Inner projections for two particles in a three-dimensional trap, with dipolar repulsion

Two particles in ℝ³ have H = ½(p₁² + p₂² + r₁² + r₂²) + V in oscillator units, with V = 20/r³ at distance r. E is the second level with relative angular momentum 1 (as for polarized fermions) and an unexcited centre of mass.

Bounds are rounded outwards (lower ones down, upper ones up). Gaps come from the printed numbers.

Write the state as f(r) times the free r exp(−r²/4). On f, H = 4 + K + V, and means ⟨…⟩ have the weight r⁴ exp(−r²/2). Here Krᵏ = k rᵏ − k(k + 3) rᵏ⁻², so Kr = −4/r + r, Kr² = −10 + 2r² and Kr³ = −18r + 3r³. Its levels are 0, 2, 4, 6, … ⟨Krᵏ⟩ = 0 and ⟨r⟩ = μ = (8/3)√(2/π) ≈ 2.127692 give ⟨r⁻¹⟩ = (1/4)μ, ⟨r²⟩ = 5, ⟨r³⟩ = 6μ, ⟨r⁴⟩ = 35, ⟨r⁵⟩ = 48μ, ⟨r⁶⟩ = 315, ⟨r⁷⟩ = 480μ, ⟨r⁸⟩ = 3465 and ⟨r⁹⟩ = 5760μ.

Schwarz's inequality gives V ≥ |g⟩⟨g|/⟨g²/V⟩ for any g. Choosing g = (K − ε)f makes this weaker repulsion solvable: it lifts as many of K's levels above ε as the quadratic form G = ⟨fg⟩ + ⟨g²/V⟩ has negative directions. Try f = 1 − (1/5)r², with Kf = 2 − (2/5)r² and 1/V = r³/20:
⟨f²⟩ = ⟨1 − (2/5)r² + (1/25)r⁴⟩ = 1 − 2 + 7/5 = 2/5
⟨r³f²⟩ = ⟨r³ − (2/5)r⁵ + (1/25)r⁷⟩ = 6μ − (96/5)μ + (96/5)μ = 6μ.
So G ≈ 0.63831(ε − 2)² − 0.40000(ε − 2), negative from 2.000 to 2.627. Hence E − 4 ≥ 2.626.

At ε = 3.865, one of two levels must be lifted:
f = 1 − 1.634r + 1.176r² − 0.2455r³
g = 6.536/r − 15.625 + 9.10041r − 2.19324r² + 0.2123575r³
⟨fg⟩ ≈ −0.487084
⟨g²/V⟩ ≈ 0.486630.
G ≈ −0.000454 < 0, so E − 4 ≥ 3.865. Bazley's projection on 2, 3, 4, 8 and 16 of K's eigenfunctions gives 3.679, 3.885, 3.885, 3.8936 and 3.89622.

Building f from the first n of 1, r, r², …, with Rayleigh–Ritz in the same, encloses E − 4. Gaps are relative to V's shift of this level, about 1.90.
n | lower | upper | gap | time
3 | 3.68 | 5.20 | 80% | 10 ms
4 | 3.865 | 3.928 | 3.3% | 20 ms
6 | 3.89618 | 3.89673 | 0.029% | 50 ms
8 | 3.896383 | 3.896422 | 0.0021% | 40 ms
12 | 3.8964129 | 3.8964142 | 6.8×10⁻⁵% | 70 ms
16 | 3.896413258 | 3.896413310 | 2.7×10⁻⁶% | 0.11 s
So 7.896413258 ≤ E ≤ 7.896413310.